Do the charges −1, −1.1 and 3/2 bind at masses 1, 2/3 and 1/2?

In the 3D continuum (ħ = 1), three particles with masses 1, 2/3 and 1/2 and charges −1, −1.1 and 3/2 have
H = p₁²/2 + 3p₂²/4 + p₃² + 1.1/r₁₂ − 3/(2r₁₃) − 1.65/r₂₃.
E is the bottom of the spectrum at zero total momentum.

Final and intermediate bounds are rounded outwards (lower ones down, upper ones up), with their coefficients rounded in the safe direction. Percentages come from the printed numbers.

1. The threshold. The atom 13 has reduced mass 1/3 and energy −3/8 and the atom 23 has reduced mass 2/7 and energy −1089/2800, so binding means E < −1089/2800 ≈ −0.38893. Far away, particle 1 feels −0.4/r, which guarantees some binding but not how much.

2. One exponential. Any state's mean energy bounds E from above. Put r₁₂ = x + y, r₁₃ = x + z, r₂₃ = y + z, with volume r₁₂r₁₃r₂₃ dx dy dz. For the weight exp(−αx − βy − γz), let Π = αβγ. In units of 1/Π³, the overlap (the integral of 1) is 2(α + β + γ)(αβ + αγ + βγ) − 4Π, and the integral of 1/r₁₂ is 2α²β² + (α + β + γ)Π. By parts, ψ = e^(−F) has ⟨p²⟩ = ⟨∇²F⟩/2. Between two exponentials with exponents a, b and a′, b′ at a particle, its p² gives (a + b)(a′ + b′) − (ab′ + a′b)(1 − cos θ), with θ the angle there, and the integral of 1 − cos θ₁ is 4α²(β + γ). Take ψ = exp(−r₁₂/2 − 5r₁₃ − 9r₂₃/2).
ψ² has (α, β, γ) = (11, 10, 19), Π = 2090 and overlap 2·40·509 − 4·2090 = 32360. 1/r₁₂ gives 2·110² + 83600 = 107800, 1/r₁₃ gives 2·209² + 83600 = 170962 and 1/r₂₃ gives 2·190² + 83600 = 155800.
Then p₁² gives (1/2)·107800 + 5·170962 = 908710, p₂² gives (1/2)·107800 + (9/2)·155800 = 755000 and p₃² gives 5·170962 + (9/2)·155800 = 1555910. The kinetic energy is (1/2)·908710 + (3/4)·755000 + 1555910 = 2576515 and the net attraction is −1.1·107800 + (3/2)·170962 + 1.65·155800 = 394933.
Multiplying the exponents by λ gives ⟨H⟩ ≤ 79.6204λ² − 12.2043λ. At λ ≈ 0.07664, E ≤ −12.2043²/(4·79.6204) ≤ −0.46767. That is 20.2% below −1089/2800.

3. Two exponentials. Take ψ = φ + 0.8χ, with φ = exp(−r₁₂ − 9r₁₃ − 3r₂₃) and χ = exp(−r₁₂ − 3r₁₃ − 9r₂₃).
φ² has (α, β, γ) = (20, 8, 24), Π = 3840 and overlap 2·52·832 − 4·3840 = 71168. 1/r₁₂ gives 2·160² + 199680 = 250880, 1/r₁₃ gives 2·480² + 199680 = 660480 and 1/r₂₃ gives 2·192² + 199680 = 273408.
Then p₁² gives 250880 + 9·660480 = 6195200, p₂² gives 250880 + 3·273408 = 1071104 and p₃² gives 9·660480 + 3·273408 = 6764544. The kinetic energy is (1/2)·6195200 + (3/4)·1071104 + 6764544 = 10665472 and the net attraction is −1.1·250880 + (3/2)·660480 + 1.65·273408 = 1165875.2.
φχ has (α, β, γ) = (14, 14, 24), Π = 4704 and overlap 2·52·868 − 4·4704 = 71456. 1/r₁₂ gives 2·196² + 244608 = 321440, 1/r₁₃ gives 2·336² + 244608 = 470400 and 1/r₂₃ gives 2·336² + 244608 = 470400. The three 1 − cos θ give 29792, 29792 and 64512.
Then p₁² gives 40·71456 − 12·29792 = 2500736, p₂² gives 40·71456 − 12·29792 = 2500736 and p₃² gives 144·71456 − 90·64512 = 4483584. The kinetic energy is (1/2)·2500736 + (3/4)·2500736 + 4483584 = 7609504 and the net attraction is −1.1·321440 + (3/2)·470400 + 1.65·470400 = 1128176.
χ² has (α, β, γ) = (8, 20, 24), Π = 3840 and overlap 2·52·832 − 4·3840 = 71168. 1/r₁₂ gives 2·160² + 199680 = 250880, 1/r₁₃ gives 2·192² + 199680 = 273408 and 1/r₂₃ gives 2·480² + 199680 = 660480.
Then p₁² gives 250880 + 3·273408 = 1071104, p₂² gives 250880 + 9·660480 = 6195200 and p₃² gives 3·273408 + 9·660480 = 6764544. The kinetic energy is (1/2)·1071104 + (3/4)·6195200 + 6764544 = 11946496 and the net attraction is −1.1·250880 + (3/2)·273408 + 1.65·660480 = 1223936.
Relative to φ², the other two have the weights 1.6·(40/49)³ ≈ 0.8703856 and 0.64·1³ = 0.64. The sums are about 178910 for the norm, 24934400 for the kinetic energy and 2931140 for the attraction.
Multiplying the exponents by λ gives ⟨H⟩ ≤ 139.369λ² − 16.3833λ. At λ ≈ 0.05878, E ≤ −16.3833²/(4·139.369) ≤ −0.48147.

Result: E ≤ −0.48147. The system is bound by at least 0.48147 − 1089/2800 ≥ 0.09254, or about 23.8% of the atom's binding energy. A large basis gives −0.49386 (uncertified), so the proof finds about 88% of the binding.
Step 3's state has ⟨1/r₁₂⟩ ≤ 0.228, ⟨1/r₁₃⟩ ≈ 0.409 and ⟨1/r₂₃⟩ ≈ 0.363. So it stays below −1089/2800 while the coefficient of 1/r₁₂ is under 1.1 + 0.09254/0.228 ≥ 1.50.

Second case. Three particles with masses 1, 2/3 and 1/2 and charges −1, −1.2 and 3/2 have
H = p₁²/2 + 3p₂²/4 + p₃² + 1.2/r₁₂ − 3/(2r₁₃) − 1.8/r₂₃.

1. The threshold. The atom 13 has reduced mass 1/3 and energy −3/8 and the atom 23 has reduced mass 2/7 and energy −81/175, so binding means E < −81/175 ≈ −0.46286. Far away, particle 1 feels −0.3/r, which guarantees some binding but not how much.

2. One exponential. Take ψ = exp(−r₁₂/2 − 9r₁₃/2 − 13r₂₃/2).
ψ² has (α, β, γ) = (10, 14, 22), Π = 3080 and overlap 2·46·668 − 4·3080 = 49136. 1/r₁₂ gives 2·140² + 141680 = 180880, 1/r₁₃ gives 2·220² + 141680 = 238480 and 1/r₂₃ gives 2·308² + 141680 = 331408.
Then p₁² gives (1/2)·180880 + (9/2)·238480 = 1163600, p₂² gives (1/2)·180880 + (13/2)·331408 = 2244592 and p₃² gives (9/2)·238480 + (13/2)·331408 = 3227312. The kinetic energy is (1/2)·1163600 + (3/4)·2244592 + 3227312 = 5492556 and the net attraction is −1.2·180880 + (3/2)·238480 + 1.8·331408 = 737198.4.
Multiplying the exponents by λ gives ⟨H⟩ ≤ 111.783λ² − 15.0032λ. At λ ≈ 0.06711, E ≤ −15.0032²/(4·111.783) ≤ −0.50342. That is 8.8% below −81/175.

3. Two exponentials. Take ψ = φ + 0.9χ, with φ = exp(−8r₁₃ − 4r₂₃) and χ = exp(−r₁₂ − 2r₁₃ − 8r₂₃).
φ² has (α, β, γ) = (16, 8, 24), Π = 3072 and overlap 2·48·704 − 4·3072 = 55296. 1/r₁₂ gives 2·128² + 147456 = 180224, 1/r₁₃ gives 2·384² + 147456 = 442368 and 1/r₂₃ gives 2·192² + 147456 = 221184.
Then p₁² gives 8·442368 = 3538944, p₂² gives 4·221184 = 884736 and p₃² gives 8·442368 + 4·221184 = 4423680. The kinetic energy is (1/2)·3538944 + (3/4)·884736 + 4423680 = 6856704 and the net attraction is −1.2·180224 + (3/2)·442368 + 1.8·221184 = 845414.4.
φχ has (α, β, γ) = (11, 13, 22), Π = 3146 and overlap 2·46·671 − 4·3146 = 49148. 1/r₁₂ gives 2·143² + 144716 = 185614, 1/r₁₃ gives 2·242² + 144716 = 261844 and 1/r₂₃ gives 2·286² + 144716 = 308308. The three 1 − cos θ give 16940, 22308 and 46464.
Then p₁² gives 24·49148 − 8·16940 = 1044032, p₂² gives 36·49148 − 4·22308 = 1680096 and p₃² gives 120·49148 − 72·46464 = 2552352. The kinetic energy is (1/2)·1044032 + (3/4)·1680096 + 2552352 = 4334440 and the net attraction is −1.2·185614 + (3/2)·261844 + 1.8·308308 = 724983.6.
χ² has (α, β, γ) = (6, 18, 20), Π = 2160 and overlap 2·44·588 − 4·2160 = 43104. 1/r₁₂ gives 2·108² + 95040 = 118368, 1/r₁₃ gives 2·120² + 95040 = 123840 and 1/r₂₃ gives 2·360² + 95040 = 354240.
Then p₁² gives 118368 + 2·123840 = 366048, p₂² gives 118368 + 8·354240 = 2952288 and p₃² gives 2·123840 + 8·354240 = 3081600. The kinetic energy is (1/2)·366048 + (3/4)·2952288 + 3081600 = 5478840 and the net attraction is −1.2·118368 + (3/2)·123840 + 1.8·354240 = 681350.4.
Relative to φ², the other two have the weights 1.8·(1536/1573)³ ≈ 1.675946 and 0.81·(64/45)³ ≈ 2.330169. The sums are about 238105 for the norm, 26887600 for the kinetic energy and 3648110 for the attraction.
Multiplying the exponents by λ gives ⟨H⟩ ≤ 112.924λ² − 15.3214λ. At λ ≈ 0.06784, E ≤ −15.3214²/(4·112.924) ≤ −0.51969.

Result: E ≤ −0.51969. The system is bound by at least 0.51969 − 81/175 ≥ 0.05683, or about 12.3% of the atom's binding energy. A large basis gives −0.53212 (uncertified), so the proof finds about 82% of the binding.
Step 3's state has ⟨1/r₁₂⟩ ≤ 0.219, ⟨1/r₁₃⟩ ≈ 0.333 and ⟨1/r₂₃⟩ ≈ 0.445. So it stays below −81/175 while the coefficient of 1/r₁₂ is under 1.2 + 0.05683/0.219 ≥ 1.45.